The first gap of a non-separable three-dimensional optical lattice, without searching the zone

An atom in the infinite continuum has H = −(∂x² + ∂y² + ∂z²) + V, of period 2π in each coordinate, with

V = −0.8 C₁ − C₂ − C₃ + 0.4 C₄ − 0.3 C₅ + 0.2 C₆ − 0.3 C₇
C₁ = cos x
C₂ = cos y
C₃ = cos z
C₄ = cos x cos z
C₅ = cos y cos z
C₆ = cos x cos 2y
C₇ = cos x cos y cos z

All quantities are dimensionless, and Eₙ(k) is the nth Bloch level. Bound Δ = min E₂(k) − max E₁(k).

Bounds are rounded outwards (lower ones down, upper ones up). Percentages and bounds on Δ come from the printed numbers.

First compare with separable potentials. For factors in [−1, 1], a product falls short of 1 by at most the sum of their shortfalls, and is at most the mean of their squares. Both bounds are exact at the origin:

−1 + cos x + cos z ≤ C₄ ≤ 1/2 + (1/4) cos 2x + (1/4) cos 2z
−1 + cos y + cos z ≤ C₅ ≤ 1/2 + (1/4) cos 2y + (1/4) cos 2z
−1 + cos x + cos 2y ≤ C₆ ≤ 1/2 + (1/4) cos 2x + (1/4) cos 4y
−2 + cos x + cos y + cos z ≤ C₇ ≤ 1/2 + (1/6) cos 2x + (1/6) cos 2y + (1/6) cos 2z
V ≥ V₋ = −0.9 − 0.2 cos x − 0.05 cos 2x − cos y + 0.075 cos 2y − 0.6 cos z − 0.125 cos 2z
V ≤ V₊ = 1.2 − 1.1 cos x + 0.15 cos 2x − 1.6 cos y + 0.05 cos 4y − 1.6 cos z + 0.1 cos 2z

Their bands are sums of one-dimensional bands, whose edges are periodic or antiperiodic levels. Leaving out the constants:

axis | V₋: band 1 starts above | V₋: band 2 starts above | V₊: band 1 ends below
x | −0.021 | 0.346 | −0.385
y | −0.366 | 0.574 | −0.768
z | −0.173 | 0.515 | −0.741

So E₁ ≤ 1.2 − 0.385 − 0.768 − 0.741 = −0.694 and, exciting along x, E₂ ≥ −0.9 + 0.346 − 0.366 − 0.173 = −1.093. These bounds overlap, so they don't decide whether there is a gap.

Next put walls at x, y, z = ±π. Every Bloch state is allowed by free (Neumann) walls, and every state within hard (Dirichlet) walls obeys any Bloch condition. So at all k, E₂ is at least the second free level N₂, and E₁ at most the first hard level D₁. The box's states separate by parity. Term by term V ≥ −(0.8×1 + 1×1 + 1×1 + 0.4×1 + 0.3×1 + 0.2×1 + 0.3×1) = −4, and subdividing the cell proves V ≥ v = −2.81.

The factor cosⁿ(x/2) vanishes on the walls, and has ⟨−∂x²⟩ = n²/(8n − 4) and ⟨cos hx⟩ = n!²/[(n − h)!(n + h)!]. The product with n = 2, 2 and 2 has kinetic energy 1/3 + 1/3 + 1/3, and ⟨C₁⟩ = 2/3, ⟨C₂⟩ = 2/3, ⟨C₃⟩ = 2/3, ⟨C₄⟩ = 4/9, ⟨C₅⟩ = 4/9, ⟨C₆⟩ = 1/9 and ⟨C₇⟩ = 8/27. So D₁ ≤ −0.888.

N₂ is the least of the second all-even free level and the other parities' lowest ones.

In large bases of sines and cosines, Ritz's method and a Schur complement, with V ≥ −2.81 on the omitted functions, give:

walls | first function | its energy | lowest level | second level
free | 1 | 0 | [−1.052, −1.051] | [0.251, 0.252]
free | sin(z/2) | 0.75 | [−0.028, −0.027] | –
free | sin(y/2) | 0.75 | [0.059, 0.060] | –
free | sin(x/2) | 0.65 | [−0.37397, −0.37396] | –
free | sin(y/2) sin(z/2) | 1.425 | [0.814, 0.815] | –
free | sin(x/2) sin(z/2) | 1.5 | [0.785, 0.786] | –
free | sin(x/2) sin(y/2) | 1.4 | [0.726, 0.727] | –
free | sin(x/2) sin(y/2) sin(z/2) | 2.2125 | [1.751, 1.752] | –
hard | cos(x/2) cos(y/2) cos(z/2) | −0.6625 | [−0.93917, −0.93916] | –

So N₂ ≥ −0.37397, from the sin(x/2) level, D₁ ≤ −0.93916, and Δ ≥ 0.56519. Conversely, E₂ ≤ −0.37396 at k = (1/2, 0, 0) and E₁ ≥ −0.93917 at (1/2, 1/2, 1/2), so Δ ≤ 0.56521. Reflected in the walls, a box's states are Bloch states, and here the walls lose nothing within the precision. Smaller bases, with at least one function for each level, fall short of that upper bound on Δ as follows.

kinetic energy up to | free functions | N₂ ≥ | D₁ ≤ | Δ ≥ | relative shortfall | time
1 | 11 | −2.04 | −0.66 | −1.38 | 344% | 29 ms
2.5 | 35 | −0.53 | −0.66 | 0.13 | 77% | 0.1 s
5 | 78 | −0.395 | −0.935 | 0.540 | 4.5% | 39 ms
10 | 184 | −0.37407 | −0.93912 | 0.56505 | 0.028% | 45 ms
20 | 471 | −0.37397 | −0.93916 | 0.56519 | 0.0035% | 71 ms

Moving one pair of walls to 0 and 2π gives N₂ ≥ −0.987 and D₁ ≤ −0.332 for x; N₂ ≥ −1.032 and D₁ ≤ 0.185 for y; N₂ ≥ −1.026 and D₁ ≤ 0.061 for z. Each of these fails to separate the bands.